A ±J spin glass on the kagome lattice, repeating every 18 sites

The infinite kagome lattice consists of the integer points (x, y) with x and y not both even, with metric R² = x² + xy + y². Spins σ = ±1 have H = −Σ J σσ′, with bonds on the pairs at R² = 1. The couplings have periods (6,0) and (0,4). A cell's sites are a (1,0), b (3,0), c (5,0), d (0,1), e (1,1), f (2,1), g (3,1), h (4,1), i (5,1), j (1,2), k (3,2), l (5,2), m (0,3), n (1,3), o (2,3), p (3,3), q (4,3), r (5,3). Two letters name a bond, which may cross into the next cell. Unless listed, J = 1.

Sample 1: J = −1 on bg, ci, hi, jn, mr.
Sample 2: J = −1 on cr, dl, fg, jn, kp, mn, no, op.
Sample 3: J = −1 on ci, de, dl, ej, fg, gk, jm, jn, lq, op.
Sample 4: J = −1 on de, di, ef, hk, il, kp, lr, mr.

Bound each sample's ground-state energy per cell, E₀, over all configurations of the infinite lattice.

Per cell, E = −S + 2W, where S is the sum of the strengths |J|, and W is that sum over the broken (positive) terms. A loop with a negative product of J is frustrated: it must break a bond. If such loops are weighted so that those through each term add to at most its strength, their total weight is at most W. Those tried here repeat no letter, and loops must close in the infinite lattice.

Sample 1 has S = 36. Its shortest candidates have 3 terms (bfg, cmr, jmn), and the best weights give W ≥ 3. Breaking bf, cm, jm in every cell would pay for these, but gives bghcrq no break. Allowing up to 6 terms (8 candidates) gives 5.
The certificate puts weight 1 on adicmn, bghcrq, dejmrl, fgkonj, hilqpk. So E₀ ≥ −36 + 2·5 = −26.
Setting σ = +1 on the whole cell breaks bg, ci, hi, jn, mr, so W = 5 and E₀ = −26. The shortest loops proved 60% of W. A ground state can break terms with spare strength only at zero density, and here these are ae, ao, bf, bp, ef, op.

Sample 2 has S = 36. Its shortest candidates have 3 terms (ano, bfg, cmr, dil), and the best weights give W ≥ 4. Breaking an, bf, cm, di in every cell would pay for these, but gives bghcrq no break. Allowing up to 6 terms (10 candidates) gives 6.
The certificate puts weight 1 on adicmn, aefbpo, bghcrq, dejmrl, fgkonj, hilqpk. So E₀ ≥ −36 + 2·6 = −24.
Setting σ = −1 only on a, c, d, g, h, i, k, n, o breaks ae, bg, cm, de, il, no, so W = 6 and E₀ = −24. The shortest loops proved 67% of W.

Sample 3 has S = 36. Its shortest candidates have 3 terms (ade, bfg, chi, dil, efj, ghk, kop, lqr), and the best weights give W ≥ 8.
The certificate puts weight 1 on ade, bfg, chi, dil, efj, ghk, kop, lqr. So E₀ ≥ −36 + 2·8 = −20.
Setting σ = +1 only on d, j breaks ad, ci, di, fg, fj, gk, lq, op, so W = 8 and E₀ = −20. Strength is spare on an, ao, bp, bq, cm, cr, jm, jn, mn, mr, no, pq.

Sample 4 has S = 36. Its shortest candidates have 3 terms (ade, cmr, efj, ghk, kop, lqr), and the best weights give W ≥ 6.
The certificate puts weight 1 on ade, cmr, efj, ghk, kop, lqr. So E₀ ≥ −36 + 2·6 = −24.
Setting σ = +1 only on d, l breaks ad, ef, hk, kp, lq, mr, so W = 6 and E₀ = −24. Strength is spare on an, ao, bf, bg, bp, bq, ch, ci, di, dl, fg, hi, il, jm, jn, mn, no, pq.

All this took 0.3 s, with the cell's loops already listed.